Quantum Max Cut on a graph with 8 vertices and 15 edges

On 8 qubits, hᵢⱼ = (1 − SWAPᵢⱼ)/2 projects on a singlet. Bound the top eigenvalue λ of Σ hᵢⱼ over the 15 edges 1–2, 1–3, 1–8, 2–3, 2–4, 2–7, 3–4, 3–6, 4–5, 4–8, 5–6, 5–7, 6–7, 6–8, 7–8.

Bounds are rounded outwards (lower ones down, upper ones up). Percentages come from the printed bounds, and the share of λ that the matching achieves is rounded down.

Any state's score bounds λ from below. A maximum cut, {1,4,6,7} | {2,3,5,8}, misses 2–3, 6–7, and scores 13/2 as a product state. Singlets on the matching 1–8, 2–7, 3–6, 4–5 leave 1/4 on the other edges, and score 4 + 11/4 = 6.75.

From above, a star of d edges has Σh ≤ (d+1)/2, so the positive parts of 2⟨h⟩ − 1 form a fractional matching. Its dual, yᵢ + yⱼ ≥ 1 with y = 1/2 on every vertex, gives λ ≤ (15 + 4)/2 = 9.5.

Squares of Hermitian operators are nonnegative, and expand by h² = h and {hᵢⱼ, hᵢₖ} = (hᵢⱼ + hᵢₖ − hⱼₖ)/2. Images are under the 4 symmetries generated by (2 3)(6 7) and (1 5)(2 6)(3 7)(4 8).
  (2 − (h₁₂ + h₁₃ + h₁₈))² = 4 − 2(h₁₂ + h₁₃ + h₁₈) − 0.5(h₂₃ + h₂₈ + h₃₈), weight 44, 2 images
  (8 − 4(h₁₂ + h₂₇) − 3(h₂₃ + h₂₄))² = 64 − 28(h₁₂ + h₂₇) − 22.5(h₂₃ + h₂₄) − 6(h₁₃ + h₁₄ + h₃₇ + h₄₇) − 8h₁₇ − 4.5h₃₄, weight 4, 4 images
  (10 − 5h₁₈ − 4(h₄₈ + h₆₈ + h₇₈))² = 100 − 45h₁₈ − 38(h₄₈ + h₆₈ + h₇₈) − 10(h₁₄ + h₁₆ + h₁₇) − 8(h₄₆ + h₄₇ + h₆₇), weight 3, 2 images
The weighted sum is ≥ 0, with constant 2×44×4 + 4×4×64 + 2×3×100 = 1976. Dropping non-edges, each coefficient of −h should reach 224:
  1–2, 1–3, 5–6, 5–7: 44×2 + 4×28 + 4×6 = 224
  1–8, 4–5: 44×2 + 3×45 = 223, short by 1 each
  2–3, 6–7: 44×0.5 + 2×4×22.5 + 3×8 = 226
  2–4, 3–4, 6–8, 7–8: 4×22.5 + 4×4.5 + 3×38 = 222, short by 2 each
  2–7, 3–6: 2×4×28 = 224
  4–8: 2×3×38 = 228
Since h ≤ 1, λ ≤ (1976 + 10)/224 < 8.8661.

Diagonalization certifies 8.46589 ≤ λ ≤ 8.46590. Measured from the lower end, the stars are 12% off and these squares 4.7%. At level k of a hierarchy, a semidefinite program finds the best sum of squares of degree-k polynomials in Paulis or swaps:
  Pauli level 1 (11 moments): λ ≤ 12.0001, 42% off
  swap level 1 (77 moments): λ ≤ 8.4886, 0.27% off
  Pauli level 2 (77 moments): λ ≤ 8.4709, 0.059% off
  swap level 1 plus products of two edges (208 moments, 0.2 s): λ ≤ 8.46590, <0.001% off

Uncertified ⟨h⟩ at swap level 1 (in brackets, the top eigenstate), for one edge of each symmetry class: 0.62 (0.62) on 1–2, 0.68 (0.67) on 1–8, 0.13 (0.12) on 2–3, 0.58 (0.58) on 2–4, 0.75 (0.75) on 2–7, 0.57 (0.59) on 4–8. The relaxation puts 7.506 on the 21 pairs within {1,2,3,4,6,7,8}, where a total spin ≥ 1/2 allows (7 − 1)(7 + 3)/8 = 7.5. That constraint with its symmetry images gives 8.4872, closing 6% of the gap.

Total spin 4 scores 0. For each lower total spin S, the top eigenvalue, and its bound from swap level 1 with ⟨hS²⟩ = S(S+1)⟨h⟩ imposed:
  S = 3, irrep [7,1], dimension 8 − 1 = 7: x/2 ≈ 3.366, where x² − 10x + 22 = 0; bound 3.367
  S = 2, irrep [6,2], dimension 28 − 8 = 20: 5.897; bound 5.952
  S = 1, irrep [5,3], dimension 56 − 28 = 28: 7.626; bound 7.683
  S = 0, irrep [4,4], dimension 70 − 56 = 14: 8.466; bound 8.484
Only S = 0 has a bound reaching λ.

By the printed squares alone, the matching achieves 6.75/8.8661 ≥ 76.1% of λ.